Lowest energy at 3/2 flux quanta per cell in a rectangular lattice with plane group pm

A spinless charge in the infinite plane has H = (−i∇ − A)² + V, with

V = 0.2 C₁ − 0.2 C₂ + 0.1 C₃
C₁ = cos y
C₂ = sin y
C₃ = cos x cos y

The coordinates are the phases bᵢ·r of the cell's reciprocal basis, so ∇² = ∂x² + 0.75∂y², with energies in units of ħ²b₁²/2m. Reciprocal vectors G = (h, j) have integer entries, and |G|² = h² + 0.75j². Lengths are in units of 1/b₁. The field B = curl A is uniform, and B times the cell's area is 2π × 3/2. Bound the bottom E₀ of the spectrum.

Bounds are rounded outwards (lower ones down, upper ones up) unless marked ≈, and the factors exp(−X/2) and √(1 − exp(−X)) below are rounded up. Percentages come from the printed numbers.

The cell's area is 4π²/√0.75, so B ≈ 0.2067483, and without V the Landau levels are (2n + 1)B. Term by term V ≥ −(0.2×1 + 0.2×1 + 0.1×1) = −0.5, and subdividing the cell proves V ≥ v = −0.361. Hence E₀ ≥ B + v ≥ −0.155. By the diamagnetic inequality, E₀ is also at least its value with no field, which plane waves put above −0.052. To mix the two, let K = (−i∇ − A)² ≥ B and write H = 0.7K + (0.3K + V). The bracket is at least the bottom of −0.3∇² + V, which plane waves put above −0.128. So E₀ ≥ 0.7B − 0.128 ≥ 0.016, better than either.

Let P project on the lowest Landau level. It turns a wave exp(iG·r) into exp(−X/2) times a unitary, with X = |G|²/2B. These are the waves of V and V²:

wave | G² | sum of coefficients' sizes ≤ | X | exp(−X/2) ≤
C₁ | 0.75 | 1 | 1.814 | 0.404
C₂ | 0.75 | 1 | 1.814 | 0.404
C₃ | 1.75 | 1 | 4.23 | 0.121
C₄ = cos x | 1 | 1 | 2.42 | 0.299
C₅ = cos 2y | 3 | 1 | 7.26 | 0.027
C₆ = sin 2y | 3 | 1 | 7.26 | 0.027
C₇ = cos 2x | 4 | 1 | 9.67 | 0.008
C₈ = cos x cos 2y | 4 | 1 | 9.67 | 0.008
C₉ = cos x sin 2y | 4 | 1 | 9.67 | 0.008
C₁₀ = cos 2x cos 2y | 7 | 1 | 16.9 | 0.001

So ‖PVP‖ ≤ 0.2×0.404 + 0.2×0.404 + 0.1×0.121 = 0.1737. Each wave leaks out of the level with amplitude √(1 − exp(−X)), so the squared coupling to higher levels is at most (0.2×0.915 + 0.2×0.915 + 0.1×0.993)² ≤ 0.2166. It's also at most ‖PV²P‖, and
V² = 0.0425 + 0.02 C₄ + 0.0025 C₅ − 0.04 C₆ + 0.0025 C₇ + 0.02 C₈ − 0.02 C₉ + 0.0025 C₁₀
makes that at most 0.0425 + 0.02×0.299 + 0.0025×0.027 + 0.04×0.027 + 0.0025×0.008 + 0.02×0.008 + 0.02×0.008 + 0.0025×0.001 ≤ 0.0500. The two blocks of H are at least B − 0.1737 ≥ 0.0330 and 3B + v ≥ 0.2592. The 2×2 matrix with that diagonal and squared coupling 0.05 gives E₀ ≥ −0.105, which is no improvement. From above, the level's Gaussian state damps each wave by exp(−X). Centred at (0, 5/6)π, where C₁ ≈ −0.87, C₂ ≈ 0.50 and C₃ ≈ −0.87, it gives E₀ ≤ 0.161.

The unitaries for (1, 0) and (0, 1) commute up to exp(±2πi × 2/3), so they reduce to 3×3 clock and shift matrices, times phases exp(iθ₁) and exp(iθ₂). Now let P keep N levels. At each θ, Ritz's method gives an upper bound. Any E < (2N + 1)B + v is a lower one if no eigenvalue falls below it on subtracting [PV²P − (PVP)²]/[(2N + 1)B + v − E] (Schur). The best state's energy is stationary in θ, so a grid of half-spacing δ misses it by at most ½Σ|V(G)|(|h| + |j|)²δ² ≈ 0.341δ², an allowance that the lower bounds include.

N | (2N + 1)B + v | E₀ ≥ | E₀ ≤ | width/(B − E₀) | allowance for θ | time
1 | 0.26 | −0.020 | 0.093 | 81% | 0.0012 | 0.2 s
2 | 0.67 | 0.042 | 0.093 | 36% | 0.0012 | 0.1 s
4 | 1.50 | 0.0643 | 0.0715 | 5.1% | 0.00013 | 0.6 s
8 | 3.15 | 0.06640 | 0.06665 | 0.18% | 1.4×10⁻⁵ | 2.3 s
20 | 8.12 | 0.066446 | 0.066462 | 0.011% | 1.4×10⁻⁵ | 5.5 s

So 0.066446 ≤ E₀ ≤ 0.066462, and the lattice lowers the energy by between 0.140286 and 0.140303. The lowest level's upper bound alone finds 81% of the proved 0.140286. At other fields:

flux quanta | B | E₀ | B − E₀
0 | 0 | [−0.052, −0.051] | [0.051, 0.052]
1 | 0.1378 | [0.024, 0.025] | [0.112, 0.114]
3/2 | 0.2067483 | [0.066446, 0.066462] | [0.140286, 0.140303]
4 | 0.5513 | [0.340, 0.342] | [0.209, 0.212]